Conditions for an energy difference from 2-RDM bounds: 12 electrons in 8 orbitals of disulfur monoxide with its S2–S3 bond stretched to 3.20 Å

Disulfur monoxide (OS₂, SMILES O=S=S, with its heavy atoms numbered from the left), with its S2–S3 bond stretched from 1.91 to 3.20 Å. It lies in the xy plane. Bond lengths in Å: O–S2 1.45. We keep 12 electrons in 8 atom-centred combinations of RHF/6-31G* orbitals, and freeze the other 28. They are 1 = s(S3), 2 = p(O), 3 = pz(O), 4 = pz(S2), 5 = p(S2), 6 = p(S3), 7 = pz(S3), 8 = p′(S3).

H = Σ h_pq E_pq + ½ Σ (pq|rs)(E_pq E_rs − δ_qr E_ps), where E_pq = a_p†a_q + b_p†b_q, and a and b annihilate up and down electrons. Our bounds are for this finite model, defined by these rounded integrals, with h_pq = h_qp, (pq|rs) = (qp|rs) = (rs|pq) and all others zero. Repulsion integrals under 2 were replaced by their mean field. All energies are in millihartree.
h11 = −3994, h22 = −3845, h33 = −3838, h44 = −3230, h55 = −3244, h66 = −3402, h77 = −3401, h88 = −3483, h12 = 7, h15 = 10, h16 = 7, h18 = 151, h25 = −141, h26 = 2, h28 = −7, h34 = −112, h37 = −2, h47 = 1, h56 = 1, h58 = −7, h68 = −3
(11|11) = 525, (11|22) = 133, (11|33) = 131, (11|44) = 160, (11|55) = 172, (11|66) = 473, (11|77) = 473, (11|88) = 477, (22|22) = 786, (22|33) = 712, (22|44) = 321, (22|55) = 309, (22|66) = 132, (22|77) = 131, (22|88) = 139, (33|33) = 794, (33|44) = 328, (33|55) = 302, (33|66) = 130, (33|77) = 129, (33|88) = 137, (44|44) = 495, (44|55) = 436, (44|66) = 157, (44|77) = 157, (44|88) = 170, (55|55) = 490, (55|66) = 167, (55|77) = 167, (55|88) = 185, (66|66) = 468, (66|77) = 416, (66|88) = 420, (77|77) = 468, (77|88) = 420, (88|88) = 477
(16|16) = 103, (17|17) = 103, (18|18) = 103, (23|23) = 39, (25|25) = 5, (34|34) = 7, (45|45) = 28, (58|58) = 2, (67|67) = 26, (68|68) = 26, (78|78) = 26
(11|12) = −2, (11|15) = −2, (11|18) = 2, (11|25) = −2, (11|28) = 4, (11|37) = 2, (11|58) = −6, (22|15) = 4, (22|16) = −4, (22|18) = −18, (22|25) = 9, (22|26) = −2, (22|28) = 2, (22|34) = −9, (22|47) = −2, (22|58) = −3, (22|68) = 2, (33|15) = 4, (33|16) = −4, (33|18) = −17, (33|25) = 8, (33|26) = −2, (33|34) = −11, (33|47) = −2, (33|58) = −3, (44|15) = 6, (44|16) = 3, (44|18) = −26, (44|25) = 5, (44|28) = −2, (44|34) = 4, (44|47) = −3, (44|58) = −2, (55|15) = 7, (55|16) = 2, (55|18) = −31, (55|25) = 2, (55|28) = −3, (55|47) = −2, (66|12) = −2, (66|15) = −2, (66|18) = −2, (66|25) = −2, (66|28) = 3, (66|58) = −4, (77|12) = −2, (77|15) = −2, (77|18) = −2, (77|25) = −2, (77|28) = 3, (77|37) = 2, (77|58) = −4, (88|12) = −2, (88|15) = −4, (88|18) = −5, (88|25) = −3, (88|28) = 4, (88|58) = −4
(15|18) = −3, (16|68) = −2, (17|45) = −2, (17|78) = −2, (18|58) = −6, (23|45) = 4, (25|34) = 4

Let Δ be the energy of the lowest doublet with 11 electrons less that of the lowest singlet with 12, which is an ionization energy within these orbitals. The difference of two lower bounds only estimates Δ. A rigorous window takes each lower bound against the other state's upper bound, so its width is the sum of the two gaps. Which conditions narrow it? The variational 2-RDM (two-electron reduced density matrix) lower bound, or bootstrap, is a semidefinite program. Its unknowns are the one- and two-body moments (expectation values), and it minimizes ⟨H⟩ under conditions that the true state meets. The moments that it finds, the minimizer, need not be those of any state. They can be taken real, and averaged over spin rotations and the changes of orbitals' signs that leave H unchanged. For an open shell, averaging over rotations makes the program smaller but the bound weaker. We start with the sum rules ⟨N⟩ = 12, ⟨E_pq N⟩ = 12⟨E_pq⟩ and ⟨S²⟩ = 0 for the singlet, or ⟨N⟩ = 11, ⟨E_pq N⟩ = 11⟨E_pq⟩ and ⟨S²⟩ = ¾ for the doublet, and with ⟨O†O⟩ ≥ 0 for every O that removes two electrons (the P condition), adds two (Q) or moves one (G). At each step we try further conditions, going on to larger ones, up to a limit, if none gains much. We shortlist them by their results, and from that list keep for both states the cheapest that narrows the window at least three quarters as much as the best. Where a cost differs between the states we give the larger.

For orbital 1, say, α1 = a1†a1, β1 = b1†b1, α1′ = 1 − α1, n1 = E11, m1 = 2 − n1, q1 = n1 − 1, S1 is its spin, and z1 and s1 project on zero and single occupation. Numbers are computed in floating point unless they are called proved. Proved bounds are rounded outwards. Unproved energies and gains can be off by 1 in their last digit, as we round them so that they add up. Working uses the printed numbers, an expectation value given without working uses the unrounded moments, and a 0 may be a small number rounded.

The upper bounds come from trial states. Their main configurations are given as the number of electrons in each orbital, with their weights rounded down.
With 12 electrons, the lowest singlet eigenvector is at −25019.287, with 22121121 33.6%, 21212121 28.4%, 22211121 23.2%, 21122121 7.5%, 21211122 2.0%, 22120122 1.6%.
With 11 electrons, the lowest doublet eigenvector is at −24691.540, with 21211112 24.3%, 22120112 10.7%, 22111121 10.7%, 22121111 8.4%, 21121112 8.0%, 21212111 8.0%.
They put Δ at 327.747.

Step 1. P, Q and G leave gaps of 8.091 and 39.566. So the difference of the two lower bounds has an error of −31.475, and the window on Δ has width 47.657.

We look at the singlet. We show a few of the moments, rounded, in units of 10⁻⁴. We mostly pick ones that differ a lot from the trial state's, or that a test below depends on.
moment | meaning | trial state | minimizer
m7 | holes in pz(S3) | 17 | 2658
q6 | excess electrons in p(S3) | 2 | 3172
s6 | p(S3) singly occupied | 9995 | 6823
q6m7 | excess electrons in p(S3) times holes in pz(S3) | 0 | 2643
S4·S7 | spin correlation of pz(S2) and pz(S3) | 0 | −992
E43 | an electron from pz(O) to pz(S2) | 4582 | 4900
E85 | an electron from p(S2) to p′(S3) | 3574 | 3816
Against the trial state, the minimizer changes the terms of H that move no electrons by +5.87. Among the others, it saves most on moving an electron from pz(O) to pz(S2) (−8.52).

To find the numbered tests, we scan thousands of simple inequalities at the minimizer, and pick a few that it breaks, favouring short ones with a large estimated gain. For contrast, we sometimes add one that it meets.

(1) X = q6 + q8 − m7, the electrons in p(S3), pz(S3) and p′(S3) less 4, takes integer values, so X² ≥ X.
⟨X⟩ = ⟨q6 + q8 − m7⟩ = 3172 + 955 − 2658 = 1469
⟨X²⟩ = ⟨2 + m7 − s6 + 2 z7 − s8 − 2 q6m7 + 2 q6q8 − 2 m7q8⟩ = 20000 + 2658 − 6823 + 2(3) − 8820 − 2(2643) + 2(1) − 2(440) = 857
⟨½X(X − 1)⟩ = ½(857) − ½(1469) = −306, which is impossible. The trial state gives 120. Mixing in 306/426 ≈ 72% of the trial state would repair it, so alone it can close at most that much of the gap.

We look at the doublet. The unit is now 10⁻³.
moment | meaning | trial state | minimizer
s8 | p′(S3) singly occupied | 449 | 763
q3q4 | excess electrons in pz(O) times excess electrons in pz(S2) | −77 | −121
q7q8 | excess electrons in pz(S3) times excess electrons in p′(S3) | −12 | −72
S5·S8 | spin correlation of p(S2) and p′(S3) | −179 | −371
E43 | an electron from pz(O) to pz(S2) | 537 | 578
Against the trial state, the minimizer changes the terms of H that move no electrons by −69.21. Among the others, it saves most on moving an electron from pz(O) to pz(S2) (−11.66).

(2) X = q6 + q7 + q8, the electrons in p(S3), pz(S3) and p′(S3) less 3, takes integer values, so X² ≥ X.
⟨X⟩ = ⟨q6 + q7 + q8⟩ = 62 + 329 + 226 = 617
⟨X²⟩ = ⟨3 − s6 − s7 − s8 + 2 q6q7 + 2 q6q8 + 2 q7q8⟩ = 3000 − 938 − 670 − 763 + 2(−48) + 2(30) + 2(−72) = 449
⟨½X(X − 1)⟩ = ½(449) − ½(617) = −84, which is impossible. The trial state gives 6.2.

(3) X = q3 + q4, the electrons in pz(O) and pz(S2) less 2, takes integer values, so X² ≥ X.
⟨X⟩ = ⟨q3 + q4⟩ = 448 + 194 = 642
⟨X²⟩ = ⟨2 − s3 − s4 + 2 q3q4⟩ = 2000 − 522 − 687 + 2(−121) = 549
⟨½X(X − 1)⟩ = ½(549) − ½(642) = −46.5, which is impossible. The trial state gives 2.4.

(4) Let T = S2 + S5 + S8, the spin of p(O), p(S2) and p′(S3), and X = s2 + s5 + s8 − 2. If all are singly occupied, X = 1 and a spin is left over, so T² ≥ ¾. Otherwise X ≤ 0. So T² ≥ ¾X.
⟨T² − ¾X⟩ = ⟨3/2 + 2 S2·S5 + 2 S2·S8 + 2 S5·S8⟩ = 1500 + 2(−140) + 2(−158) + 2(−371) = 162, so it holds. The trial state gives 447.

Erdahl's T1 condition is ⟨O†O + OO†⟩ ≥ 0 for any sum O of products of three annihilators. The three-body terms cancel. T2 is like T1, but for products of a creator followed by two annihilators. T2′ extends T2 by letting each of its two squares add its own single annihilators, on any of the same orbitals, to O. Braces limit O to some orbitals. Three sets in braces give the orbitals for each of O's three factors. Doublet or quartet limits O to that spin. We can ask that a few orbitals have a positive reduced density matrix, with only the electron numbers and spins that the other orbitals can complete. Its higher moments are new unknowns, shared with any other condition on those orbitals.
A condition's cost is its number of Lagrange multipliers: one for an equation or inequality, and r(r + 1)/2 for each spin block with r rows, which makes 6304 for P, Q and G. Its gain is the rise in the bound when we add it and solve again.
To search for good orbitals for a type of condition, we estimate the gains of many choices for one state, solve with up to three of the most promising, and list the best for that state. Other candidates may just take the orbitals of a numbered test. In all we solve with 15 conditions, and list 11.
condition | cost | singlet's gain | doublet's gain | error | width
(1) alone | 1 | 1.542 | 0.000 | −33.017 | 46.115
(2) alone | 1 | 0.000 | 14.094 | −17.381 | 33.563
density matrix of {3,4} | 15 | 0.247 | 1.133 | −30.589 | 46.277
(3) for every choice of orbitals | 28 | 0.247 | 4.212 | −27.510 | 43.198
density matrix of {2,5,8} | 104 | 0.055 | 0.309 | −31.221 | 47.293
density matrix of {6,7,8} | 104 | 1.542 | 14.610 | −18.407 | 31.505
density matrices of {2,3,4}, {2,5,8} and {5,6,8} | 312 | 0.926 | 3.607 | −28.794 | 43.124
T2′ on {6,8}†{2,5}{6,8} | 336 | 0.001 | 0.255 | −31.221 | 47.401
quartet T1 on {2,3,4,5,6,7,8} | 630 | 0.000 | 0.044 | −31.431 | 47.613
doublet T2 on {3,4,6,7}†{2,5,8}{2,5,8} | 666 | 0.541 | 0.874 | −31.142 | 46.242
density matrix of {5,6,7,8} | 847 | 5.228 | 17.505 | −19.198 | 24.924
We keep the density matrix of {5,6,7,8}, and the gaps become 2.863 and 22.061.

Step 2. The doublet has the larger gap.
moment | meaning | trial state | minimizer
q5 | excess electrons in p(S2) | 36 | 155
q6 | excess electrons in p(S3) | 1 | 167
s4 | pz(S2) singly occupied | 619 | 688
s6 | p(S3) singly occupied | 999 | 829
E43 | an electron from pz(O) to pz(S2) | 537 | 578

The negative eigenvalues of the whole T1 matrix, over spin orbitals, add up to −450 in those units, with most weight on products of the orbitals 344 (9%), 245 (6%), 345 (6%) and 568 (6%). Those of T2 add up to −3009, led by 8†25 (2%), 8†35 (1%), 8†34 (1%) and 4†57 (1%).

(5) X = q2 + q3 + q4 + q5 − 1, the electrons in p(O), pz(O), pz(S2) and p(S2) less 5, takes integer values, so X² ≥ X.
⟨X⟩ = ⟨q2 + q3 + q4 + q5 − 1⟩ = 504 + 458 + 191 + 155 − 1000 = 308
⟨X²⟩ = ⟨5 − 2 q2 − 2 q3 − 2 q4 − 2 q5 − s2 − s3 − s4 − s5 + 2 q2q3 + 2 q2q4 + 2 q2q5 + 2 q3q4 + 2 q3q5 + 2 q4q5⟩ = 5000 − 2(504) − 2(458) − 2(191) − 2(155) − 471 − 515 − 688 − 669 + 2(105) + 2(147) + 2(−97) + 2(−110) + 2(129) + 2(−84) = 221
⟨½X(X − 1)⟩ = ½(221) − ½(308) = −43.5, which is impossible. The trial state gives 5.6.

(6) X = α1′ + α3 + β3 + α4 + β4 − 2 takes integer values, so X(X − 1) ≥ 0.
⟨½X(X − 1)⟩ = ⟨3 − 2 α1′ − 2 α3 − 2 β3 − 2 α4 − 2 β4 + α1′α3 + α1′β3 + α1′α4 + α1′β4 + α3β3 + α3α4 + β3α4 + α3β4 + β3β4 + α4β4⟩ = 3000 − 2(15) − 2(729) − 2(729) − 2(596) − 2(596) + 8 + 8 + 9 + 10 + 472 + 325 + 445 + 445 + 325 + 252 = −31, which is impossible. The trial state gives 3.1.

We solve with 10 conditions, and list 6.
condition | cost | singlet's gain | doublet's gain | error | width
density matrix of {1,3,4} | 104 | 0.001 | 1.141 | −18.058 | 23.782
(6) for every choice of orbitals | 168 | 0.000 | 0.538 | −18.660 | 24.386
quartet T2 on {1,3,4,8}†{1,5,8}{2,5,8} | 300 | 0.010 | 0.072 | −19.136 | 24.842
quartet T1 on {1,2,3,4,5,6,7} | 630 | 0.000 | 0.000 | −19.198 | 24.924
density matrix of {2,3,4,5} | 847 | 0.840 | 12.447 | −7.591 | 11.637
doublet T2 on {2,3,4,5}†{3,4}{2,3,4,5} | 1176 | 0.002 | 0.861 | −18.339 | 24.061
We keep the density matrix of {2,3,4,5}, and the gaps become 2.023 and 9.614.

Step 3. The doublet has the larger gap. The unit is now 10⁻⁴.
moment | meaning | trial state | minimizer
q6 | excess electrons in p(S3) | 9 | 707
q7 | excess electrons in pz(S3) | 2261 | 3386
q8 | excess electrons in p′(S3) | 5187 | 3485
S4·S6 | spin correlation of pz(S2) and p(S3) | −2172 | −1025
E43 | an electron from pz(O) to pz(S2) | 5373 | 5680

(7) X = α6 + β6 + α7 + β7 − β1′ − 2 takes integer values, so X(X − 1) ≥ 0.
⟨½X(X − 1)⟩ = ⟨3 + 3 β1′ − 2 α6 − 2 β6 − 2 α7 − 2 β7 − β1′α6 − β1′β6 − β1′α7 − β1′β7 + α6β6 + α6α7 + β6α7 + α6β7 + β6β7 + α7β7⟩ = 30000 + 3(55) − 2(5354) − 2(5354) − 2(6693) − 2(6693) − 51 − 48 − 53 − 52 + 709 + 3998 + 3032 + 3032 + 3998 + 3420 = −38, which is impossible. The trial state gives 26.5.

We solve with 20 conditions, and list 10. From a long list like this one we also drop some at random, but never the best of all for that state.
condition | cost | singlet's gain | doublet's gain | error | width
density matrix of {1,6,7} | 104 | 0.000 | 0.130 | −7.461 | 11.507
(7) for every choice of orbitals | 168 | 0.017 | 0.118 | −7.490 | 11.502
T2′ on {2,6}†{2,5}{2,8} | 274 | 0.000 | 0.158 | −7.433 | 11.479
quartet T2 on {3,4,7,8}†{2,7,8}{5,7,8} | 300 | 0.043 | 0.058 | −7.576 | 11.536
density matrices of {1,2,5}, {1,5,8}, {2,5,8} and {3,4,7} | 416 | 0.139 | 0.390 | −7.340 | 11.108
density matrix of {4,6,7,8} | 847 | 0.718 | 1.276 | −7.033 | 9.643
T1 on {1,2,3,4,6,7} | 2695 | 0.000 | 0.138 | −7.453 | 11.499
T1 on {2,7,8}{4,5,7,8}{3,4,5,6,7,8} | 3181 | 0.064 | 0.190 | −7.465 | 11.383
T2 on {2,3,4,5,6,7,8}†{2,6}{5,6,7,8} | 6790 | 0.144 | 0.527 | −7.208 | 10.966
T1 on {2,3,4,5,6,7,8} | 6958 | 0.177 | 0.522 | −7.246 | 10.938
We keep the density matrix of {4,6,7,8}, and the gaps become 1.305 and 8.338.

Step 4. The doublet has the larger gap.
moment | meaning | trial state | minimizer
S2·S7 | spin correlation of p(O) and pz(S3) | −235 | −934
S2·S8 | spin correlation of p(O) and p′(S3) | −1024 | −1384
S4·S6 | spin correlation of pz(S2) and p(S3) | −2172 | −959
S5·S8 | spin correlation of p(S2) and p′(S3) | −1795 | −2664
E43 | an electron from pz(O) to pz(S2) | 5373 | 5685

(8) This tests the amplitude for moving an electron from p(S2) to p′(S3) with the T2 operators u = b8†a2a5, v = b8†a2a8 and w = b6†a2a6, writing (u,v) for ⟨u†v + vu†⟩.
(u,u) = ⟨α2α5β8′ + α2′α5′β8⟩ = ⟨β8 + α2α5 − α2β8 − α5β8⟩ = 6702 + 2819 − 5233 − 4054 = 234
(v,v) = ⟨α2α8β8′ + α2′α8′β8⟩ = ⟨β8 + α2α8 − α2β8 − α8β8⟩ = 6702 + 4311 − 5233 − 3719 = 2061
(w,w) = ⟨α2α6β6′ + α2′α6′β6⟩ = ⟨β6 + α2α6 − α2β6 − α6β6⟩ = 5348 + 3741 − 4100 − 698 = 4291
(u,v) = ⟨a8†a5α2 − a8†a5β8⟩ = 2729 − 2020 = 709
(u,w) = ⟨−a6†b8†b6a5⟩ = −344
(v,w) = ⟨−a6†b8†b6a8⟩ = 793
For O = 8u − 3v + w, (O,O) = 64(234) + 9(2061) + 4291 − 48(709) + 16(−344) − 6(793) = −6478, which is impossible. The trial state gives 14251.

(9) X = α2 + α5 + α8 − 1 takes integer values, so X(X − 1) ≥ 0.
⟨½X(X − 1)⟩ = ⟨1 − α2 − α5 − α8 + α2α5 + α2α8 + α5α8⟩ = 10000 − 7402 − 5410 − 6702 + 2819 + 4311 + 2278 = −106, which is impossible. The trial state gives 203.

We solve with 9 conditions, and list 8.
condition | cost | singlet's gain | doublet's gain | error | width
(9) for every choice of orbitals | 56 | 0.000 | 0.043 | −6.990 | 9.600
T2 on {6,8}†{2}{5,6,8} | 99 | 0.000 | 0.094 | −6.939 | 9.549
density matrix of {2,5,8} | 104 | 0.040 | 0.146 | −6.927 | 9.457
density matrices of {1,2,3}, {1,2,5}, {2,5,8} and {3,4,7} | 416 | 0.082 | 0.209 | −6.906 | 9.352
density matrix of {2,5,6,8} | 847 | 0.207 | 1.000 | −6.240 | 8.436
T2′ on {2,5,6,8}†{2,5,8}{5,6,8} | 2380 | 0.017 | 0.364 | −6.686 | 9.262
quartet T2 on {2,3,4,5,7,8}†{2,4,5,6,7,8}{3,4,5,6,7,8} | 8001 | 0.238 | 0.340 | −6.931 | 9.065
doublet T2 on {2,4,5,6,7,8}†{2,5,8}{2,5,6,7,8} | 8001 | 0.227 | 0.392 | −6.868 | 9.024
We keep the density matrix of {2,5,6,8}, and the gaps become 1.098 and 7.338.

In one more step we find no promising test that differs much from the earlier ones. We solve with 5 conditions, but the one that we would keep narrows the window by only 3%. We stop without it.

For comparison, P, Q and G would leave 7.401 and 36.420 with all of T1 at a cost of 15792, or 3.577 and 30.983 with all of T2′ at a cost of 164856.

For the member of the multiplet with Sz = S, which S₊ annihilates, instead of the average over rotations, P, Q and G alone would cost 18200 and leave an energy gap of 37.050 for the doublet.

For the conditions that we kept, the Lagrange multipliers write H as a constant plus terms with nonnegative expectation values (a sum-of-squares certificate, too long to print). Rounding them and the trial states, checking in exact arithmetic and rounding the result outwards proves −25020.385 ≤ E(singlet) ≤ −25019.286 and −24698.878 ≤ E(doublet) ≤ −24691.539.
So 320.408 ≤ Δ ≤ 328.846.